The saturation field of the spin-½ Heisenberg J₁–J₄ chain

Each site n ∈ ℤ has a spin Sₙ of length ½ (ħ = 1), and

H = H₀ − h Sᶻ_total, with H₀ = Σₙ [−Sₙ·Sₙ₊₁ + 0.5 Sₙ·Sₙ₊₄].

Bracket h_sat, the least h at which the polarized state is a ground state.

Bounds are rounded outwards (lower ones down, upper ones up), but values after ≈ are rounded to the nearest. Excesses come from the printed numbers.

The polarized state has ⟨H₀⟩ = −1/4 + 0.5 × 1/4 = −0.125 per site. A magnon (one spin lowered by a step) of momentum k costs h + T(k), with T(k) = 0.5 − cos k + 0.5 cos 4k.

With u = cos k, h + T = h + 4u⁴ − 4u² − u + 1. This is h at k = 0 and h + 2 at k = π. Over all k, the largest root in h occurs at k ≈ 0.224π. Below it a magnon lowers the energy, so h_sat ≥ h₁ ≈ 0.73599.

For each spin let ν = ½ − Sᶻ and β = S⁺. Then, summing the quadratic form over sites, H = const + β†(h + T)β + V, with

V = Σₙ [−νₙνₙ₊₁ + 0.5 νₙνₙ₊₄].

Magnons attract through νₙνₙ₊₁, so h₁ might not suffice.

From above, H is the sum of the translates of

K = −(1/4) (S₁·S₂ + S₂·S₃ + S₃·S₄ + S₄·S₅) + (1/2) S₁·S₅ − h[(1/5) (Sᶻ₁ + Sᶻ₂ + Sᶻ₃ + Sᶻ₄ + Sᶻ₅)],

whose polarized state lies below all its states with 1, 2, 3 and 4 magnons beyond h ≈ 1.9954, 0.998, 0.665 and 0.499 respectively (no larger number needs more than the highest of these), so h_sat ≤ 1.996. Longer runs of sites, and added terms that cancel between translates, give these upper bounds:

cluster | equal shares | best terms added | excess over 0.73599 | time
S₁…S₅ | 1.996 | 0.754 | 2.4% | 0.05 s
S₁…S₆ | 1.280 | 0.73600 | 0.0014% | 0.07 s

So 0.73599 ≤ h_sat ≤ 0.73600, which is within 0.00001 of h₁. The upper bound comes from the row S₁…S₆, by a separate certificate that is not printed.

With coupling g on Sₙ·Sₙ₊₄:

g | h₁ | reached at | best upper bound on S₁…S₇
0.25 | (−7 + 5√5)/16 ≈ 0.2613 | k ≈ 0.200π | 0.2663
0.75 | 1.2268 | k ≈ 0.232π | 1.2269
1 | 1.7221 | k ≈ 0.236π | 1.7221
1.5 | 2.7172 | k ≈ 0.241π | 2.7173
2 | 3.7148 | k ≈ 0.243π | 3.7148